Bose–Hubbard model on the maple-leaf lattice at fixed chemical potential: moment bootstrap

Each site of the infinite maple-leaf lattice (the 3.3.3.3.6 tiling, whose bonds form disjoint hexagons, disjoint triangles and dimers) holds any number of bosons, n = b†b. A site has 2 hexagon bonds, 2 triangle bonds and 1 dimer bond.
H = −Σ_hexagon (b_i†b_j + h.c.) − Σ_triangle (b_i†b_j + h.c.) − 2 Σ_dimer (b_i†b_j + h.c.) + 8 Σ n_i(n_i − 1).
Bound e, the lowest energy per site over all particle numbers.

Bounds and proved ranges are rounded outwards (lower ends down, upper ends up). Gaps come from the rounded bounds.

For a first lower bound, dropping (b_i − b_j)†(b_i − b_j) ≥ 0 from every bond leaves 8n(n − 1) − 6n on each site. For n = 0, 1, 2, … this convex function starts 0, −6, 4, 30, so e ≥ −6.

Trial states give the upper bounds −2.227 from a mean-field product with ⟨n⟩ = 0.68 and |⟨b⟩| = 0.72; −2.301 from a product of clusters of 4 sites.

The bootstrap works with the moments of a large periodic lattice's ground state, which stays a ground state when averaged over the space group, complex conjugation and the global phase. Let 1 be a neighbour of site 0 across a hexagon bond, 2 be a neighbour across a triangle bond and 3 be a neighbour across a dimer bond, and average over the choices. Then
e = 8⟨b†²b²⟩ − 2⟨b₀†b₁⟩ − 2⟨b₀†b₂⟩ − 2⟨b₀†b₃⟩.
Minimizing this under constraints that the ground state obeys gives a lower bound. For any operators O, the matrix ⟨O†O′⟩ is positive (positivity), and ⟨[H, O]⟩ = 0 (stationarity). As no O can lower the energy, the matrix G(O, O′) = ½⟨O†[H, O′] + O′†[H, O]⟩ is positive too (stability). For example,
G(b, b) = −16⟨b†²b²⟩ + 2⟨b₀†b₁⟩ + 2⟨b₀†b₂⟩ + 2⟨b₀†b₃⟩
G(b†, b†) = 32⟨n⟩ + 16⟨b†²b²⟩ − 2⟨b₀†b₁⟩ − 2⟨b₀†b₂⟩ − 2⟨b₀†b₃⟩
G(n, n) = 2⟨b₀†b₁⟩ + 2⟨b₀†b₂⟩ + 2⟨b₀†b₃⟩
G(b², b²) = −16⟨b†²b²⟩ − 32⟨b†³b³⟩ + 4⟨b₀†²b₀b₁⟩ + 4⟨b₀†²b₀b₂⟩ + 4⟨b₀†²b₀b₃⟩
G(b†b², b†b²) = −16⟨b†²b²⟩ − 48⟨b†³b³⟩ − 16⟨b†⁴b⁴⟩ + 4⟨b₀†²b₀b₁⟩ + 4⟨b₀†²b₀b₂⟩ + 4⟨b₀†²b₀b₃⟩ + 2⟨b₀†³b₀²b₁⟩ + 2⟨b₀†³b₀²b₂⟩ + 2⟨b₀†³b₀²b₃⟩
G(b†², b†²) = 32 + 256⟨n⟩ + 208⟨b†²b²⟩ + 32⟨b†³b³⟩ − 8⟨b₀†b₁⟩ − 8⟨b₀†b₂⟩ − 8⟨b₀†b₃⟩ − 4⟨b₀†²b₀b₁⟩ − 4⟨b₀†²b₀b₂⟩ − 4⟨b₀†²b₀b₃⟩
G(b, b†b²) = −16⟨b†²b²⟩ − 16⟨b†³b³⟩ + 2⟨b₀†²b₀b₁⟩ + 2⟨b₀†²b₀b₂⟩ + 2⟨b₀†²b₀b₃⟩

The first rung is positivity for the operators 1, b₀², b₀³, and b, b† and n on site 0 and its 5 neighbours. Later rungs add stationarity and stability, which grow with the moments in use, and these groups of operators with their adjoints (not counting any that the first rung has):
hops (10 operators): b_i†b_j, n_j on bonds at site 0
far (48 operators): b within three steps
cubics (52 operators): b_i, n_i b_i, n_i b_j, b_i†b_j² on the hops' bonds
pairs (21 operators): b_i², b_i b_j there
quartics (31 operators): b_i†²b_i², b_i†²b_i b_j, n_i n_j there
integers: ⟨O†(n₀ − m)(n₀ − m − 1)O′⟩ is positive, for m = 0…3 and O of degree 2 or less
Each dual certificate is checked in interval arithmetic. Its residual is controlled by a priori bounds ⟨b†ᵏbᵏ⟩ ≤ 1.4, 0.52, 0.38, 0.28, … for k = 1, 2, …, which follow from G(bᵏ, bᵏ) ≥ 0.

Each row keeps the earlier constraints. Where there was a choice, the first column shows the gap that each candidate would leave, and the best was taken. Gaps to −2.301 are relative to the size of the best trial state's hopping energy, which is 3.17.
gap if added | added | moments | largest matrix | e ≥ | gap | seconds (other candidates excluded)
– | first rung | 19 | 7 | −6.001 | 117% | 0.03
– | stationarity and stability | 42 | 7 | −6.001 | 117% | 0.04
hops 36%, far 117%, cubics 15%, pairs 116%, quartics 116%, integers 116%* | cubics | 278 | 32 | −2.780 | 15% | 0.1
hops 14%, far 13%, pairs 14%, quartics 15%, integers 13% | integers | 467 | 32 | −2.702 | 13% | 0.3
hops 12%, far 10%, pairs 13%, quartics 12% | far | 994 | 56 | −2.618 | 10% | 2
hops 9.8%, pairs 9.5%, quartics 9.5% | quartics | 1169 | 56 | −2.601 | 9.5% | 2
hops 8.0%, pairs 9.0% | hops | 4377 | 56 | −2.554 | 8.0% | 75
– | pairs | 4377 | 56 | −2.553 | 7.9% | 80
The last rung has 578 stationarity equations. Its gap is 20% without stability, 11% without cubics, 10% without far, 9.4% without quartics, 9.0% without hops, 8.5% without integers, 8.0% without stationarity and 8.0% without pairs. An asterisk means that the solver stalled short of the optimum, and the entry is the best that was certified with those constraints or some of them.

Some optimal moments of the first and last rungs follow. They are uncertified, and quantities at an optimum use their unrounded values. Extremizing a moment on the last rung, with the energy held below the best trial state's, proves a range for it. A dash marks a first-rung moment that isn't in e, or a range that wasn't calculated.
moment | first rung | last rung | proved range
⟨n⟩ | 1.00 | 0.72 | 0.60 to 0.85
⟨b†²b²⟩ | 0.000 | 0.104 | 0.057 to 0.139
⟨b₀†b₁⟩ | 1.00 | 0.55 | 0.39 to 0.61
⟨b₀†b₂⟩ | 1.000 | 0.556 | –
⟨b₀†b₃⟩ | 1.000 | 0.585 | –
⟨n₀n₁⟩ | – | 0.478 | –
⟨b†³b³⟩ | – | 0.006 | –
At the last optimum, G(b, b†b²)² ≤ G(b, b) G(b†b², b†b²) reads 0.586² ≤ 1.72 × 0.507. The density is strictly between 0 and 1, which excludes a Mott insulator of integer filling. In all, −2.553 ≤ e ≤ −2.301. Fitted to the last rung's moments, the operator A ≈ b₀ + 1.69n₀b₀ − 0.22 Σ_hexagon b_j − 0.22 Σ_triangle b_j − 0.48 Σ_dimer b_j + 0.0043n₀ Σ_hexagon b_j + 0.016n₀ Σ_triangle b_j + 0.0058n₀ Σ_dimer b_j − 0.11 Σ_hexagon n_j b_j − 0.11 Σ_triangle n_j b_j − 0.24 Σ_dimer n_j b_j has ⟨A†A⟩ = 0.00084 before rounding, against 0.72 for its first term alone, so its square is a nearly tight constraint.

With stationarity, stability, cubics, integers and far added, at other chemical potentials:
coefficient of Σ n | e ≥ | trial state's e | ⟨n⟩
4 | −0.43 | −0.29 | 0.19 to 0.43
−4 | −6.21 | −5.64 | 0.85 to 1.14
−8 | −10.85 | −9.96 | 1.04 to 1.41